10 repelling beads joined by 9 springs into a star with arms of 1, 1, 1, 1 and 5 springs

Classical beads a to j move in a plane. Each of the springs ab, bc, bd, be, bf, fg, gh, hi, ij has the energy r²/2, and each of the 45 pairs of beads adds 1/r², r being their distance. Springs can cross. Enclose the lowest energy E₀.

Bounds are rounded outwards (lower ones down, upper ones up), the best c down, and energies in other dimensions up. Unless stated otherwise, gaps come from the printed bounds.

For any w > 0, 1/r² ≥ m(w) − wr²/2 with m = √(2w), and equality at w = 2/r⁴. Giving each pair a weight w leaves Σ m(w) plus a quadratic form in the positions, with the matrix Ω = L − L(w), where L is the springs' graph Laplacian and L(w) that of the weights. So Ω ⪰ 0 proves E₀ ≥ Σ m(w).

Equal weights. The degrees are 1, 5, 1, 1, 1, 2, 2, 2, 2, 1, and det(λ − L) = λ(λ − 1)³(λ⁶ − 15λ⁵ + 82λ⁴ − 204λ³ + 231λ² − 101λ + 10). Its lowest nonzero root, 0.137, must cover the eigenvalue 10w of L(w), so w = 0.0137 and E₀ ≥ 7.44.

Paths. There are 9, 14, 7, 6, 5, 4 pairs at graph distances D = 1, 2, 3, 4, 5, 6. Try w = c/D⁴. By Cauchy–Schwarz a pair's r² is at most D times the sum of r² along a shortest path, so it loads each spring there by c/D³, shared equally among such paths. The loads, divided by c, are
bf: 1 + 5/8 + 5/27 + 5/64 + 5/125 + 4/216 = 1.9468
fg: 1 + 2/8 + 6/27 + 6/64 + 5/125 + 4/216 = 1.6245
ab bc bd be: 1 + 4/8 + 1/27 + 1/64 + 1/125 + 1/216 = 1.5653
gh: 1 + 2/8 + 3/27 + 6/64 + 5/125 + 4/216 = 1.5134
hi: 1 + 2/8 + 2/27 + 2/64 + 5/125 + 4/216 = 1.4138
ij: 1 + 1/8 + 1/27 + 1/64 + 1/125 + 4/216 = 1.2042
Loads up to 1 keep Ω ⪰ 0, so c ≈ 0.5137. The unrounded c gives m ≈ 1.0136, 0.2534, 0.1126, 0.0633, 0.0405, 0.0282 and E₀ ≥ 14.15. Testing Ω directly allows c = 0.6311, for 15.68.

Free weights. E is convex in the Gram matrix of the beads, so its minimum in 9 dimensions is easy to find, and its unrounded distances give the best w, here rounded down.
pairs | D | r | w | m | r in 2D
ab bc bd be | 1 | 1.387 | 0.541 | 1.0402 | 1.40–1.44
bf | 1 | 1.510 | 0.384 | 0.8764 | 1.57
fg | 1 | 1.361 | 0.582 | 1.0789 | 1.37
gh | 1 | 1.325 | 0.649 | 1.1393 | 1.33
hi | 1 | 1.299 | 0.702 | 1.1849 | 1.30
ij | 1 | 1.242 | 0.841 | 1.2969 | 1.24
ac ad ae cd ce de | 2 | 2.149 | 0.0937 | 0.4329 | 1.62–2.70
af cf df ef | 2 | 2.349 | 0.0656 | 0.3622 | 1.82–2.87
bg | 2 | 2.871 | 0.0294 | 0.2425 | 2.94
fh | 2 | 2.686 | 0.0384 | 0.2771 | 2.70
gi | 2 | 2.624 | 0.0422 | 0.2905 | 2.63
hj | 2 | 2.541 | 0.0479 | 0.3095 | 2.54
ag cg dg eg | 3 | 3.560 | 0.0124 | 0.1575 | 2.93–4.21
bh | 3 | 4.196 | 0.00645 | 0.1136 | 4.27
fi | 3 | 3.985 | 0.00793 | 0.1259 | 4.00
gj | 3 | 3.865 | 0.00895 | 0.1338 | 3.87
ah ch dh eh | 4 | 4.815 | 0.00372 | 0.0863 | 4.15–5.52
bi | 4 | 5.495 | 0.00219 | 0.0662 | 5.57
fj | 4 | 5.226 | 0.00268 | 0.0732 | 5.24
ai ci di ei | 5 | 6.075 | 0.00146 | 0.0540 | 5.39–6.80
bj | 5 | 6.737 | 0.00097 | 0.0440 | 6.81
aj cj dj ej | 6 | 7.292 | 0.000707 | 0.0376 | 6.60–8.04
Ω has the diagonal 0.094, 2.413, 0.094, 0.094, 0.094, 0.723, 0.639, 0.541, 0.399, 0.096, and exact elimination finds only the positive pivots 0.09, 0.172, 0.0006, 0.0005, 0.0004, 0.154, 0.126, 0.09, 0.006. So E₀ ≥ 16.80. Weights of 14 digits (<0.01 s) give 16.80, and with the best of 150 descents in 2D,
16.80 ≤ E₀ ≤ 17.37.

Relative to the upper bound, the gap is 57% with equal weights, 19% with paths, 9.7% with the best c and 3.3% with free weights. The relaxed optimum spans 4 dimensions (numerically), with Σx² = 68.1, 2.31, 2.31, 2.31 along its principal axes. The trial has Σx² = 71.9, 4.97. Of the gap, from unrounded values, 0.2% is the quadratic form Ω, and the tangents lose 99.8%, led by the rows of ac (59.1%), af (27.5%) and ag (7.5%). The best energies found in 1D (22.59) and in 3D (16.95) obey the same bound.